Particular solutions in a convex triangle

The vertices are A(0, 0), B(6, 0) and C(1, 4), anticlockwise. Enclose the lowest eigenvalues of the continuum −∇² with hard walls.

Bounds are rounded outwards (lower ones down, upper ones up), and the relative error ε is rounded up.

In polar coordinates about a corner, with θ = 0 on the next side and continuous across the polygon, write [ν] = J_ν(1.42r) sin νθ. If ν is a multiple of 180°/angle, this vanishes on both adjacent sides. The sum u of the terms below solves −∇²u = 1.42²u exactly, and is fitted to be small on the walls. Every fit starts from an accurate finite-element estimate of the level.

corner | angle | terms | r, θ at (2, 1.4) | value there
A | 75.96° | 0.75[2.370] + 0.17[4.739] + 0.26[7.109] | 2.441, 35.0° | 0.348
B | 38.66° | 0.28[4.656] | 4.238, 19.4° | 0.107
C | 65.38° | 1.21[2.753] − 0.42[5.507] + 0.29[8.260] | 2.786, 35.1° | 0.542

side | u at its midpoint, corner by corner | proved bound on its size along the side
AB | −0.001 | 0.022
BC | −0.0014 | 0.016
CA | 0.0040 | 0.012

On the disc of radius 1.4 about (2, 1.4), the angular mean of u is 0.997 J₀(1.42r), whose square integrates to 0.997²π×1.4²(J₀² + J₁²), with J₀ = 0.231 and J₁ = 0.577 at the rim. So ‖u‖ ≥ 1.53. Then ε = (wall maximum)√area/‖u‖ ≤ 0.022√12/1.53 ≤ 0.050, and Moler–Payne puts a level between 1.42²/(1 ± ε), in [1.92, 2.13]. It is λ₁, since finite elements prove λ₂ ≥ 4.04. Longer sums, with the wavenumber refitted, give:

terms | relative error ε | lower | upper | time
8 | 0.043 | 1.93 | 2.11 | 50 ms
16 | 0.0023 | 2.0191 | 2.0285 | 0.1 s
24 | 0.00063 | 2.0224 | 2.0251 | 0.2 s
32 | 0.00025 | 2.0232 | 2.0243 | 0.2 s
40 | 9.9×10⁻⁵ | 2.02354 | 2.02395 | 0.2 s
48 | 5.7×10⁻⁵ | 2.02363 | 2.02387 | 0.2 s

With one corner left out and all 24 terms placed at the others, ε is 0.00059 without A (ν = 2.370), 0.00027 without B (ν = 4.656) and 0.00013 without C (ν = 2.753).

Higher levels are enclosed in the same way, and numbered by finite-element bounds on their neighbours.

level | the one before ≤ | the next ≥ | ε, 48 terms | enclosure
2 | 2.03 | 5.28 | 0.00014 | 4.0859 to 4.0871
3 | 4.09 | 6.60 | 0.00032 | 5.3394 to 5.3429
4 | 5.35 | 8.59 | 0.00023 | 6.7079 to 6.7111